Building Bazley's bound for ¹A₁g, ³T₁u and ¹T₁u in BeH₆⁸⁺ (centred octahedron, R = 1 bohr)

Two electrons move in the continuum around fixed nuclei: H(1) and H(2) are the poles of a regular octahedron and H(3), H(4), H(5) and H(6) go round its equator, all at a distance R from Be at its centre, where R = 1. In atomic units Ĥ = h₁ + h₂ + 1/r₁₂, with h = −∇²/2 − 4/r_Be − 1/r_H(1) − 1/r_H(2) − 1/r_H(3) − 1/r_H(4) − 1/r_H(5) − 1/r_H(6). Energies omit the nuclear repulsion, 6·4/1 + 12·1/1.4142 + 3·1/2 ≈ 33.985. The point group is Oh, with Be at (0, 0, 0) and H(1) at (0, 1.00, 0) and the others placed by symmetry. In each of the sectors ¹A₁g (totally symmetric), ³T₁u (transforming like z) and ¹T₁u, the levels are E₀ ≤ E₁ ≤ …, with each multiplet counted once. Which configurations carry the lower bound on E₀?

Bounds are rounded outwards (lower ones down, upper ones up). Gaps and percentages come from the printed numbers.

The states of h below −2.2 are counted by the eigenvalues above 1 of its Birman–Schwinger kernel. Expanding that in 1995 Sturmians, with a bound on the rest, shows that eigenvalue number 31 is at most 0.966, so there are only 30: 4×a₁g + 4×t₁u + 2×eg + 2×t₂g + t₂u + a₂u. Gaussian orbitals |i⟩ approximate those, and eg + t₂g + t₁u + 2×a₁g more, marked °, allow for correlation. Bounds on their residuals prove h ≥ Σ eᵢ|i⟩⟨i| − 2.2(1 − P), where P projects on all 40. These are the main ones used below, with their radius about the centre of charge, their mean inverse distance from each kind of centre (which shows where they sit) and their e:

orbital | √⟨r²⟩ | ⟨1/r_Be⟩ | ⟨1/r_H(1)⟩ | e
1a₁g | 0.429 | 4.01 | 1.00 | −13.996
1t₁u | 0.975 | 1.30 | 0.95 | −7.385
2a₁g | 1.15 | 1.51 | 0.89 | −6.888
1eg | 1.31 | 0.89 | 0.90 | −5.202
1t₂g | 1.4 | 0.83 | 0.73 | −4.573
2t₁u | 1.9 | 0.80 | 0.62 | −3.982
3a₁g | 2.1 | 0.79 | 0.55 | −3.696
3t₁u | 1.9 | 0.63 | 0.64 | −3.188
4t₁u | 3.1 | 0.50 | 0.41 | −2.453
4a₁g | 3.4 | 0.49 | 0.37 | −2.295
3t₂g° | 1.8 | 1.15 | 0.76 | −1.189
5t₁u° | 1.6 | 1.79 | 0.92 | −1.085
6a₁g° | 1.3 | 4.18 | 0.92 | 0.036

Without repulsion a configuration has its bare energy, the sum of its e. A state with an electron outside P is only known to lie above −13.996 − 2.2 = −16.196, a ceiling on every bound from these orbitals. Bazley's projection restores part of the repulsion: by Cauchy–Schwarz, 1/r₁₂ is at least the operator that is (Q r₁₂ Q)⁻¹ on a set Q of configurations and 0 elsewhere, so that replacement lowers every level. A bound is set either by an eigenvalue of the matrix inside Q or by something left outside. Q starts from the lowest configuration. Each later step adds the lowest one outside if that holds the bound down, and otherwise the one that gains most at that step. The first few give a certificate: with their bare energies D on a diagonal and a rounded matrix M ≥ Q r₁₂ Q, completing squares in D + M⁻¹ − x leaves as many negative ones as there are eigenvalues below x. That is done with the exact M⁻¹ and shown rounded, without terms under 0.0005, and rounding M and x can leave it a little below the table's row for the same configurations. The conclusions use each table's last row, and not these short certificates.

¹A₁g has 6·7/2 (a₁g⊗a₁g) + 5·6/2 (t₁u⊗t₁u) + 3·4/2 (eg⊗eg) + 3·4/2 (t₂g⊗t₂g) + 1·2/2 (t₂u⊗t₂u) + 1·2/2 (a₂u⊗a₂u) = 50 configurations. From above, 32 correlated Gaussians give −25.6283, which leaves 2.3637 to recover from bare (1a₁g)².

added to Q | its bare energy | bound set by | E₀ ≥ | recovered
(1a₁g)² | −13.996 − 13.996 = −27.992 | Q's matrix | −26.151 | 77.9%
1a₁g 2a₁g | −13.996 − 6.888 = −20.884 | Q's matrix | −26.050 | 82.2%
1a₁g 6a₁g° | −13.996 + 0.036 = −13.960 | Q's matrix | −26.015 | 83.6%
1a₁g 3a₁g | −13.996 − 3.696 = −17.692 | Q's matrix | −25.977 | 85.2%
1a₁g 4a₁g | −13.996 − 2.295 = −16.291 | Q's matrix | −25.939 | 86.9%
1t₁u 5t₁u° | −7.385 − 1.085 = −8.470 | Q's matrix | −25.929 | 87.3%
2a₁g 6a₁g° | −6.888 + 0.036 = −6.852 | Q's matrix | −25.921 | 87.6%
all 50 |  | Q's matrix | −25.822 | 91.8%

For the first three, with x = −26.019:

rows of M | rows of M⁻¹, to four decimals | diagonal of D + M⁻¹ − x
0.544  −0.193  −0.076 | 1.9991  0.3715  0.2080 | 0.0261
−0.193  1.123  −0.151 | 0.3715  0.9780  0.1759 | 6.1130
−0.076  −0.151  1.000 | 0.2080  0.1759  1.0424 | 13.1014

The quadratic form is about 13.101(v₃ + 0.016v₁ + 0.013v₂)² + 6.111(v₂ + 0.060v₁)² + 0.0006v₁². Outside Q nothing is below 1a₁g 3a₁g at −17.692, so E₀ ≥ −26.019, against the table's −26.015.

³T₁u has 6·5 (a₁g⊗t₁u) + 5·3 (t₁u⊗eg) + 5·3 (t₁u⊗t₂g) + 3·1 (eg⊗t₂u) + 3·1 (t₂g⊗t₂u) + 3·1 (t₂g⊗a₂u) = 69 configurations. From above, 64 correlated Gaussians give −20.2920, which leaves 1.0890 to recover from bare 1a₁g 1t₁u.

added to Q | its bare energy | bound set by | E₀ ≥ | recovered
1a₁g 1t₁u | −13.996 − 7.385 = −21.381 | Q's matrix | −20.421 | 88.2%
1a₁g 2t₁u | −13.996 − 3.982 = −17.978 | Q's matrix | −20.392 | 90.8%
1t₁u 2a₁g | −7.385 − 6.888 = −14.273 | Q's matrix | −20.376 | 92.3%
1a₁g 4t₁u | −13.996 − 2.453 = −16.449 | Q's matrix | −20.369 | 92.9%
1a₁g 5t₁u° | −13.996 − 1.085 = −15.081 | Q's matrix | −20.358 | 93.9%
2a₁g 2t₁u | −6.888 − 3.982 = −10.870 | Q's matrix | −20.355 | 94.2%
2a₁g 5t₁u° | −6.888 − 1.085 = −7.973 | Q's matrix | −20.351 | 94.6%
all 69 |  | Q's matrix | −20.316 | 97.8%

For the first three, with x = −20.377:

rows of M | rows of M⁻¹, to four decimals | diagonal of D + M⁻¹ − x
1.042  −0.259  −0.170 | 1.0133  0.1455  0.1069 | 0.0093
−0.259  1.785  0.025 | 0.1455  0.5812  0.0065 | 2.9802
−0.170  0.025  1.577 | 0.1069  0.0065  0.6455 | 6.7495

The quadratic form is about 6.750(v₃ + 0.016v₁ + 0.001v₂)² + 2.980(v₂ + 0.049v₁)² + 0.0005v₁². Outside Q nothing is below 1a₁g 3t₁u at −17.184, so E₀ ≥ −20.377, against the table's −20.376.

¹T₁u has 6·5 (a₁g⊗t₁u) + 5·3 (t₁u⊗eg) + 5·3 (t₁u⊗t₂g) + 3·1 (eg⊗t₂u) + 3·1 (t₂g⊗t₂u) + 3·1 (t₂g⊗a₂u) = 69 configurations. From above, 64 correlated Gaussians give −20.1032, which leaves 1.2778 to recover from bare 1a₁g 1t₁u.

added to Q | its bare energy | bound set by | E₀ ≥ | recovered
1a₁g 1t₁u | −13.996 − 7.385 = −21.381 | Q's matrix | −20.314 | 83.5%
1a₁g 2t₁u | −13.996 − 3.982 = −17.978 | Q's matrix | −20.263 | 87.5%
1a₁g 5t₁u° | −13.996 − 1.085 = −15.081 | Q's matrix | −20.243 | 89.1%
1a₁g 4t₁u | −13.996 − 2.453 = −16.449 | Q's matrix | −20.210 | 91.6%
1t₁u 1eg | −7.385 − 5.202 = −12.587 | Q's matrix | −20.202 | 92.3%
1t₁u 1t₂g | −7.385 − 4.573 = −11.958 | Q's matrix | −20.196 | 92.7%
1t₁u 3t₂g° | −7.385 − 1.189 = −8.574 | Q's matrix | −20.193 | 93.0%
all 69 |  | Q's matrix | −20.164 | 95.2%

For the first three, with x = −20.244:

rows of M | rows of M⁻¹, to four decimals | diagonal of D + M⁻¹ − x
0.937  −0.306  −0.112 | 1.1584  0.2235  0.1524 | 0.0214
−0.306  1.763  −0.259 | 0.2235  0.6284  0.1525 | 2.8944
−0.112  −0.259  1.231 | 0.1524  0.1525  0.8583 | 6.0213

The quadratic form is about 6.021(v₃ + 0.025v₁ + 0.025v₂)² + 2.891(v₂ + 0.076v₁)² + 0.0009v₁². Outside Q nothing is below 1a₁g 3t₁u at −17.184, so E₀ ≥ −20.244, against the table's −20.243.

Taking out of the full Q every configuration with an orbital of one symmetry lowers the bounds by:

orbitals | ¹A₁g | ³T₁u | ¹T₁u
a₁g | 2.170 (to bare (1a₁g)²) | 1.065 (to bare 1a₁g 1t₁u) | 1.217 (to bare 1a₁g 1t₁u)
t₁u | 0.077 | 1.065 (to bare 1a₁g 1t₁u) | 1.217 (to bare 1a₁g 1t₁u)
t₂g | 0.004 | 0.012 | 0.027
eg | 0.001 | 0.010 | 0.015
t₂u | under 0.001 | under 0.001 | under 0.001
a₂u | under 0.001 | under 0.001 | under 0.001

The full bounds took 72 s. In the vector that attains each (uncertified), the slack comes from the projected repulsion and from replacing h by e. Those two parts reach from the unrounded bound up to that vector's own true energy, and so need not add up to the gap to the Gaussians' upper bound. That gap is also given relative to the ionization energy (the ion's ground energy, from a separate trial function, less this level's upper bound: −13.995 + 25.628 = 11.633 for ¹A₁g, −13.995 + 20.292 = 6.297 for ³T₁u, −13.995 + 20.103 = 6.108 for ¹T₁u).

sector | leading weights | true − projected repulsion | ⟨h₁ + h₂⟩ − bare | gap
¹A₁g | (1a₁g)² 0.990, 1a₁g 2a₁g 0.0070, 1a₁g 6a₁g° 0.00070 | 2.2950 − 2.0898 = 0.2052 | 0.0077 | 0.1937 (1.7%)
³T₁u | 1a₁g 1t₁u 0.993, 1a₁g 2t₁u 0.0045, 1t₁u 2a₁g 0.00042 | 1.0614 − 1.0385 = 0.0229 | 0.0033 | 0.0240 (0.38%)
¹T₁u | 1a₁g 1t₁u 0.986, 1a₁g 2t₁u 0.010, 1a₁g 5t₁u° 0.0013 | 1.2278 − 1.1639 = 0.0639 | 0.0059 | 0.0608 (1.0%)